A one-dimensional mixture of three Bose gases and one Fermi gas with contact repulsion

Spinless particles fill an infinite line, with ħ = 1, total density 1 and pair potentials λc δ(x − x′). We bound the ground-state energy per particle, E, at λ = 0.05, 0.2, 0.5 and 2.

Species | Density | Mass | c with A | c with B | c with C | c with D
A (boson) | 0.1 | 1 | 3 | 2 | 2 | 3
B (boson) | 0.2 | 1 | 2 | 4 | 4 | 4
C (boson) | 0.4 | 1 | 2 | 4 | 6 | 1
D (fermion) | 0.3 | 1 | 3 | 4 | 1 | –

Bounds on E and e(γ) are rounded outwards (lower ones down, upper ones up). Gaps come from the printed numbers.

A Lieb–Liniger gas of density n, inverse mass μ and coupling g has the energy density μn³e(γ)/2, with γ = g/(μn). Here e rises from γ at weak coupling to π²/3, and is enclosed from its integral equation, at the unrounded γ. The lowest state of any symmetry is bosonic, so this is a lower bound for any set of species that share μ and g. Split H into such pieces, where the μ's of those that hold a species add to at most its 1/mass, and the g's of those that hold a pair to at most its λc. The pieces' energies add to a lower bound. Like fermions never meet, so their coupling counts as ∞.

λ | Piece | n | μ | g | γ | e(γ) ≥ | Energy
0.05 | ABCD | 1 | 0.069 | 0.05 | 0.725 | 0.4963 | 0.01712
0.05 | ABC | 0.7 | 0.24 | 0.05 | 0.298 | 0.2344 | 0.00965
0.05 | AD | 0.4 | 0.016 | 0.05 | 7.81 | 2.128 | 0.00109
0.05 | BC | 0.6 | 0.43 | 0.1 | 0.388 | 0.2948 | 0.01369
0.05 | C | 0.4 | 0.261 | 0.1 | 0.958 | 0.6183 | 0.00516
0.05 | D | 0.3 | 0.915 | ∞ | ∞ | 3.289 | 0.04063
So E ≥ 0.0873. Unused coupling: AD 0.05, BD 0.15.
0.2 | ABCD | 1 | 0.2 | 0.2 | 1.00 | 0.6391 | 0.0639
0.2 | ABC | 0.7 | 0.24 | 0.2 | 1.19 | 0.7290 | 0.0300
0.2 | AD | 0.4 | 0.063 | 0.2 | 7.94 | 2.140 | 0.0043
0.2 | BC | 0.6 | 0.38 | 0.4 | 1.75 | 0.9616 | 0.0395
0.2 | C | 0.4 | 0.18 | 0.4 | 5.56 | 1.855 | 0.0107
0.2 | D | 0.3 | 0.737 | ∞ | ∞ | 3.289 | 0.0327
So E ≥ 0.181. Unused coupling: AD 0.2, BD 0.6.
0.5 | ABCD | 1 | 0.32 | 0.5 | 1.56 | 0.8874 | 0.1420
0.5 | ABC | 0.7 | 0.25 | 0.5 | 2.86 | 1.313 | 0.0563
0.5 | AD | 0.4 | 0.16 | 0.5 | 7.81 | 2.128 | 0.0109
0.5 | BC | 0.6 | 0.39 | 1 | 4.27 | 1.638 | 0.0690
0.5 | C | 0.4 | 0.04 | 1 | 62.5 | 3.089 | 0.0040
0.5 | D | 0.3 | 0.52 | ∞ | ∞ | 3.289 | 0.0231
So E ≥ 0.305. Unused coupling: AD 0.5, BD 1.5.
2 | ABCD | 1 | 0.54 | 2 | 3.70 | 1.521 | 0.4107
2 | ABC | 0.7 | 0.24 | 2 | 11.9 | 2.429 | 0.1000
2 | AD | 0.4 | 0.22 | 2 | 22.7 | 2.783 | 0.0196
2 | BC | 0.6 | 0.22 | 4 | 30.3 | 2.896 | 0.0688
2 | D | 0.3 | 0.24 | ∞ | ∞ | 3.289 | 0.0107
So E ≥ 0.609. Unused coupling: AD 2, BD 6, CC 4.

From above, a group of species shares one Lieb–Liniger wavefunction, with μ averaged over its particles and g over its pairs. Groups that overlap are independent, and add the mean field λc n n′ for each two of their species. Separate domains divide the line; n is then the density inside one, and its energy is weighted by its share.

λ | Group | Domain (share) | n | μ | g | γ | e(γ) ≤ | Energy
0.05 | A | 1 (1) | 0.1 | 1 | 0.15 | 1.50 | 0.8624 | 0.00043
0.05 | BC | 1 (1) | 0.6 | 1 | 11/45 | 0.407 | 0.3078 | 0.03324
0.05 | D | 1 (1) | 0.3 | 1 | ∞ | ∞ | 3.290 | 0.04442
Mean field adds 0.02850, so E ≤ 0.1066.
0.2 | AB | 1 (0.25) | 1.2 | 1 | 0.6 | 0.500 | 0.3660 | 0.0791
0.2 | C | 2 (0.75) | 8/15 | 1 | 1.2 | 2.25 | 1.135 | 0.0646
0.2 | D | 2 (0.75) | 0.4 | 1 | ∞ | ∞ | 3.290 | 0.0790
Mean field adds 0.0320, so E ≤ 0.255.
0.5 | AB | 1 (0.29) | 30/29 | 1 | 1.5 | 1.45 | 0.8418 | 0.1351
0.5 | C | 2 (0.71) | 40/71 | 1 | 3 | 5.33 | 1.821 | 0.1156
0.5 | D | 2 (0.71) | 30/71 | 1 | ∞ | ∞ | 3.290 | 0.0881
Mean field adds 0.0845, so E ≤ 0.424.
2 | AB | 1 (0.32) | 15/16 | 1 | 6 | 6.40 | 1.972 | 0.2600
2 | C | 2 (0.68) | 10/17 | 1 | 12 | 20.4 | 2.734 | 0.1892
2 | D | 2 (0.68) | 15/34 | 1 | ∞ | ∞ | 3.290 | 0.0961
Mean field adds 0.3529, so E ≤ 0.899.

Method | λ = 0.05 | λ = 0.2 | λ = 0.5 | λ = 2
E ≥, pieces of one species (0.03 s per λ) | 0.0637 | 0.094 | 0.122 | 0.150
E ≥, pieces of up to two species (0.1 s) | 0.0815 | 0.156 | 0.239 | 0.394
E ≥, pieces of up to three species (0.2 s) | 0.0865 | 0.176 | 0.292 | 0.549
E ≥, pieces of up to four species (0.1 s) | 0.0873 | 0.181 | 0.305 | 0.609
E ≤, all independent | 0.1083 | 0.273 | 0.568 | 1.931
E ≤, one group | 1.6450 | 1.645 | 1.645 | 1.645
E ≤, all apart | 0.2505 | 0.507 | 0.787 | 1.261
E ≤, best grouping | 0.1066 | 0.255 | 0.424 | 0.899
best gap/upper bound | 18% | 29% | 28% | 32%